Ground-state bootstrap of a circuit of four Josephson junctions on three islands

Superconducting islands 1, 2 and 3 and the ground, 0, are joined by the junctions 1–0, 1–2, 1–3 (two pairs at a time) and 2–3 (area 0.5, flux phase π/2). A junction of the default area, 1, has capacitance C and Josephson energy 15, in units of e²/2C. A further capacitance 2C joins each of 1–0, 2–0 and 3–0. H = 4nᵀc⁻¹n + V, where c is the capacitance matrix in units of C, nⱼ = −i ∂/∂φⱼ counts Cooper pairs, with no cut-off, and
  V = −15 cos φ₁ − 15 cos(φ₁ − φ₂) + 7.5 sin(φ₂ − φ₃) − 15 cos(2φ₁ − 2φ₃).
Bound the ground energy E₀ on both sides.

Bounds are rounded outwards (lower ones down, upper ones up). Gaps and growth factors come from the printed numbers.

Here c = [5, −1, −1; −1, 3.5, −0.5; −1, −0.5, 3.5], so the charging energy is (24n₁² + 16n₁n₂ + 16n₁n₃ + 33n₂² + 14n₂n₃ + 33n₃²)/26. The ground state is invariant under (φ₁, φ₂, φ₃) → (−φ₁, −φ₂, −φ₃ + π). For an angle θ, write i[H, θ] = 2κm with [θ, m] = i, and V′ = i[m, V]. The stationarity of m sin tθ is the recursion 2κt⟨m cos tθ m⟩ = ⟨V′ sin tθ⟩ − ½κt³⟨cos tθ⟩. For instance, at t = 1:
  θ = 2φ₁ − 2φ₃: κ = 82/13, m = (16n₁ + n₂ − 25n₃)/82, V′ = (240 sin φ₁ + 225 sin(φ₁ − φ₂) + 195 cos(φ₂ − φ₃) + 1230 sin(2φ₁ − 2φ₃))/82
    ⟨m cos θ m⟩ = (15990 + 3120⟨cos(φ₁ − 2φ₃)⟩ − 6724⟨cos(2φ₁ − 2φ₃)⟩ + 2535⟨sin(2φ₁ − φ₂ − φ₃)⟩ + 2925⟨cos(φ₁ + φ₂ − 2φ₃)⟩ − 3120⟨cos(3φ₁ − 2φ₃)⟩ − 2925⟨cos(3φ₁ − φ₂ − 2φ₃)⟩ + 2535⟨sin(2φ₁ + φ₂ − 3φ₃)⟩ − 15990⟨cos(4φ₁ − 4φ₃)⟩)/26896
  θ = φ₁: κ = 12/13, m = (3n₁ + n₂ + n₃)/3, V′ = 15 sin φ₁ + 10 sin(φ₁ − φ₂) + 20 sin(2φ₁ − 2φ₃)
    ⟨m cos θ m⟩ = (195 − 12⟨cos φ₁⟩ + 130⟨cos φ₂⟩ − 195⟨cos 2φ₁⟩ − 130⟨cos(2φ₁ − φ₂)⟩ + 260⟨cos(φ₁ − 2φ₃)⟩ − 260⟨cos(3φ₁ − 2φ₃)⟩)/48

For a real periodic F, H is the local energy ε = (H exp F)/exp F plus a positive form in the operators ∂ⱼ − ∂ⱼF. Take
  F = 1.8 cos φ₁ + 1.2 cos(φ₁ − φ₂) − 0.4 sin(φ₂ − φ₃) + 0.8 cos(2φ₁ − 2φ₃)
  ∂₁F = −1.8 sin φ₁ − 1.2 sin(φ₁ − φ₂) − 1.6 sin(2φ₁ − 2φ₃)
  ∂₂F = 1.2 sin(φ₁ − φ₂) − 0.4 cos(φ₂ − φ₃)
  ∂₃F = 0.4 cos(φ₂ − φ₃) + 1.6 sin(2φ₁ − 2φ₃)
  ε = (−3126 − 8670 cos φ₁ − 864 cos φ₂ + 972 cos 2φ₁ + 312 sin(φ₁ − φ₃) − 8520 cos(φ₁ − φ₂) + 4355 sin(φ₂ − φ₃) + 864 cos(2φ₁ − φ₂) − 1152 cos(φ₁ − 2φ₃) − 6470 cos(2φ₁ − 2φ₃) − 416 sin(2φ₁ − φ₂ − φ₃) + 738 cos(2φ₁ − 2φ₂) − 720 cos(φ₁ + φ₂ − 2φ₃) + 312 sin(φ₁ − 2φ₂ + φ₃) − 104 cos(2φ₂ − 2φ₃) + 1152 cos(3φ₁ − 2φ₃) + 720 cos(3φ₁ − φ₂ − 2φ₃) − 416 sin(2φ₁ + φ₂ − 3φ₃) + 1312 cos(4φ₁ − 4φ₃))/650
A sum of squares proves ε ≥ −38.7, so E₀ ≥ −38.7.

At level L, an operator O combines products of up to L of V's exponentials, and of up to L − 1 with one nⱼ. Every state has ⟨O†O⟩ ≥ 0, and the ground state is stationary and has ⟨O†[H, O]⟩ ≥ 0 too. The least and greatest ⟨H⟩ that they allow bound E₀, by exactly checked semidefinite duals. The gap is from the lower bound to the best trial energy, relative to the zero-point energy, E₀ − min V ≈ 12.1.

L | operators | lower, from ⟨O†O⟩ alone | lower | upper | gap | seconds
1 | 12 | −40.7 | −40.6 | none | 0.46 | 0.1
2 | 68 | −35.083 | −35.035 | −32.8 | 0.0017 | 13

Trial states give E₀ ≤ −32.2 (a product state) and E₀ ≤ −35.015 (all |nⱼ| ≤ 13). With constraints left out at level 2:

restriction | lower | distance from the best trial energy grows by
⟨O†[H, O]⟩ ≥ 0 only at level 1, stationarity kept | −35.081 | ×3.3
no new operator uses 2φ₁ − 2φ₃ | −35.38 | ×18
no new operator uses φ₁ − φ₂ | −35.14 | ×6.3

The constraints bound other means too. The last two columns are uncertified.

mean of | certified at level 2, with ⟨H⟩ ≤ the trial energy | an optimum of ⟨O†O⟩ ≥ 0 at level 1 | product state
cos φ₁ | [0.9193, 0.9212] | 0.92 | 0.96
cos(φ₁ − φ₂) | [0.8140, 0.8170] | 0.91 | 0.79
cos(2φ₁ − 2φ₃) | [0.743, 0.756] | 0.79 | 0.63
sin(φ₂ − φ₃) | [−0.4630, −0.4547] | −0.89 | −0.45

The harmonic approximation min V + ½Σω, with min V ≈ −47.130 and ω ≈ 3.89, 7.17, 14.30, gives −34.45, which is provably too high.